Bounds without integrals for a linear rotor in an axial field

(a) A linear rotor has H = L² + V with V = cos²θ + cos³θ, in units of its rotational constant. E₀ is its lowest energy. Enclose E₀ between the extremes of local energies.
(b) As in (a), with V = 4 cos²θ + cos³θ.
(c) As in (a), with V = 6 cos²θ + cos³θ.

Bounds are rounded outwards (lower ones down, upper ones up). Gaps and percentages come from the rounded numbers as printed.

(a) The ground state has no node, so work among functions of θ alone. Here ∇²ψ = ψ″ + ψ′ cot θ, with weight sin θ. With c = cos θ ∈ [−1, 1], V = c³ + c².

The positive function φ = exp(−∫W dθ) has the local energy U = Hφ/φ = V + div W − W², where div W = W′ + W cot θ. Barta's inequality gives E₀ ≥ inf U. If φ has finite energy, its energy is an average of U, so E₀ ≤ sup U too.

With W = (bc² + ac) sin θ, U = b²c⁶ + 2abc⁵ + (a² − b²)c⁴ + (−2ab + 4b + 1)c³ + (−a² + 3a + 1)c² − 2bc − a, and inf U is largest near a = −0.126 and b = −0.162. For W = (−c²/6 − c/12) sin θ,
  div W = −2c³/3 − c²/4 + c/3 + 1/12 and W² = −c⁶/36 − c⁵/36 + c⁴/48 + c³/36 + c²/144
  U = c⁶/36 + c⁵/36 − c⁴/48 + 11c³/36 + 107c²/144 + c/3 + 1/12
  U − 1/25 = (1/36)c⁴(c + 1/2)² + (c + 1/4)²[(c + 1)(25/72 − c/36) + 65/576] + (1/8)(c + 1/3)² + 53/76800 ≥ 0
so E₀ ≥ 1/25 = 0.04.

With W = (kc² + bc + a) sin θ, U = k²c⁶ + 2bkc⁵ + (2ak + b² − k²)c⁴ + (2ab − 2bk + 4k + 1)c³ + (a² − 2ak − b² + 3b + 1)c² + (−2ab + 2a − 2k)c − a² − b, and inf U is largest near a = −0.192, b = −0.305 and k = −0.250. For W = (−c²/4 − 3c/10 − 19/100) sin θ,
  div W = −c³ − 9c²/10 + 3c/25 + 3/10 and W² = −c⁶/16 − 3c⁵/20 − 49c⁴/400 + 9c³/250 + 1489c²/10000 + 57c/500 + 361/10000
  U = c⁶/16 + 3c⁵/20 + 49c⁴/400 − 9c³/250 − 489c²/10000 + 3c/500 + 2639/10000
  U − 32/125 = (c + 1/2)²[(c − 2/5)²[(1/16)(c + 11/10)² + 7/160] + (141/32000 − 3c/800)] + (289c/160000 + 259/128000) ≥ 0
so E₀ ≥ 32/125 = 0.256.

The same form can make sup U small instead. For W = (−23c²/80 − 7c/20 − 17/80) sin θ,
  div W = −23c³/20 − 21c²/20 + 3c/20 + 7/20 and W² = −529c⁶/6400 − 161c⁵/800 − 1037c⁴/6400 + 21c³/400 + 1277c²/6400 + 119c/800 + 289/6400
  U = 529c⁶/6400 + 161c⁵/800 + 1037c⁴/6400 − 81c³/400 − 1597c²/6400 + c/800 + 1951/6400
  61/200 − U = (1/400)(c − 1/4)² + c²(c + 1)[(1 − c)[(529/6400)(c + 28/23)² + 391/3200] + 1/800] + 7c²/6400 ≥ 0
so E₀ ≤ 61/200 = 0.305. Here φ is smooth and bounded.

So 0.256 ≤ E₀ ≤ 0.305, a gap of 18% of the zero-point energy. Numerically (uncertified) E₀ ≈ 0.2722. On the same scale the lower bounds 0.040 and 0.256 miss it by 85% and 6.0%, and the upper by 12%.

(b) With c = cos θ ∈ [−1, 1], V = c³ + 4c².

With W = ac sin θ, U = a²c⁴ + c³ + (−a² + 3a + 4)c² − a, and inf U is largest near a = −0.943. For W = −(11c/12) sin θ,
  div W = 11/12 − 11c²/4 and W² = 121c²/144 − 121c⁴/144
  U = 121c⁴/144 + c³ + 59c²/144 + 11/12
  U − 11/12 = 121c⁴/144 + c³ + 59c²/144 = (121/144)c²(c + 72/121)² + 1955c²/17424 ≥ 0
so E₀ ≥ 11/12 > 0.91.

The same form can make sup U small instead. For W = −(5c/3) sin θ,
  div W = 5/3 − 5c² and W² = 25c²/9 − 25c⁴/9
  U = 25c⁴/9 + c³ − 34c²/9 + 5/3
  5/3 − U = −25c⁴/9 − c³ + 34c²/9 = c²(1 − c)(25c/9 + 34/9) ≥ 0
so E₀ ≤ 5/3 < 1.67. Here φ is smooth and bounded.

So 0.91 ≤ E₀ ≤ 1.67, a gap of 69% of the zero-point energy. Numerically (uncertified) E₀ ≈ 1.106. On the same scale the lower bound misses it by 18%, and the upper by 51%.

(c) With c = cos θ ∈ [−1, 1], V = c³ + 6c².

With W = ac sin θ, U = a²c⁴ + c³ + (−a² + 3a + 6)c² − a, and inf U is largest near a = −1.39. For W = −(4c/3) sin θ,
  div W = 4/3 − 4c² and W² = 16c²/9 − 16c⁴/9
  U = 16c⁴/9 + c³ + 2c²/9 + 4/3
  U − 4/3 = 16c⁴/9 + c³ + 2c²/9 = (16/9)c²(c + 9/32)² + 47c²/576 ≥ 0
so E₀ ≥ 4/3 > 1.33.

The same form can make sup U small instead. For W = −(7c/3) sin θ,
  div W = 7/3 − 7c² and W² = 49c²/9 − 49c⁴/9
  U = 49c⁴/9 + c³ − 58c²/9 + 7/3
  7/3 − U = −49c⁴/9 − c³ + 58c²/9 = c²(1 − c)(49c/9 + 58/9) ≥ 0
so E₀ ≤ 7/3 < 2.34. Here φ is smooth and bounded.

With W = (kc² + bc + a) sin θ, U = k²c⁶ + 2bkc⁵ + (2ak + b² − k²)c⁴ + (2ab − 2bk + 4k + 1)c³ + (a² − 2ak − b² + 3b + 6)c² + (−2ab + 2a − 2k)c − a² − b, and inf U is largest near a = −0.0700, b = −1.51 and k = −0.159. For W = (−c²/8 − 3c/2 − 1/16) sin θ,
  div W = −c³/2 − 9c²/2 + c/8 + 3/2 and W² = −c⁶/64 − 3c⁵/8 − 9c⁴/4 + 3c³/16 + 579c²/256 + 3c/16 + 1/256
  U = c⁶/64 + 3c⁵/8 + 9c⁴/4 + 5c³/16 − 195c²/256 − c/16 + 383/256
  U − 2883/2048 = (c + 1/2)²[(c − 1/2)²[(c + 1)(c/64 + 23/64) + 191/640] + (8/5)(c − 11/32)²] + 79c²/1024 ≥ 0
so E₀ ≥ 2883/2048 > 1.40.

The same form can make sup U small instead. For W = (−c²/3 − 2c − 1/6) sin θ,
  div W = −4c³/3 − 6c² + c/3 + 2 and W² = −c⁶/9 − 4c⁵/3 − 4c⁴ + 2c³/3 + 49c²/12 + 2c/3 + 1/36
  U = c⁶/9 + 4c⁵/3 + 4c⁴ − c³ − 49c²/12 − c/3 + 71/36
  2 − U = (c + 1)(1 − c)[(c + 1/6)² + c²(c + 1)(c/9 + 11/9) + 17c²/9] ≥ 0
so E₀ ≤ 2. Here φ is smooth and bounded.

So 1.40 ≤ E₀ ≤ 2.00, a gap of 39% of the zero-point energy. Numerically (uncertified) E₀ ≈ 1.557. On the same scale the lower bounds 1.33 and 1.40 miss it by 15% and 10%, and the upper bounds 2.34 and 2.00 by 50% and 28%.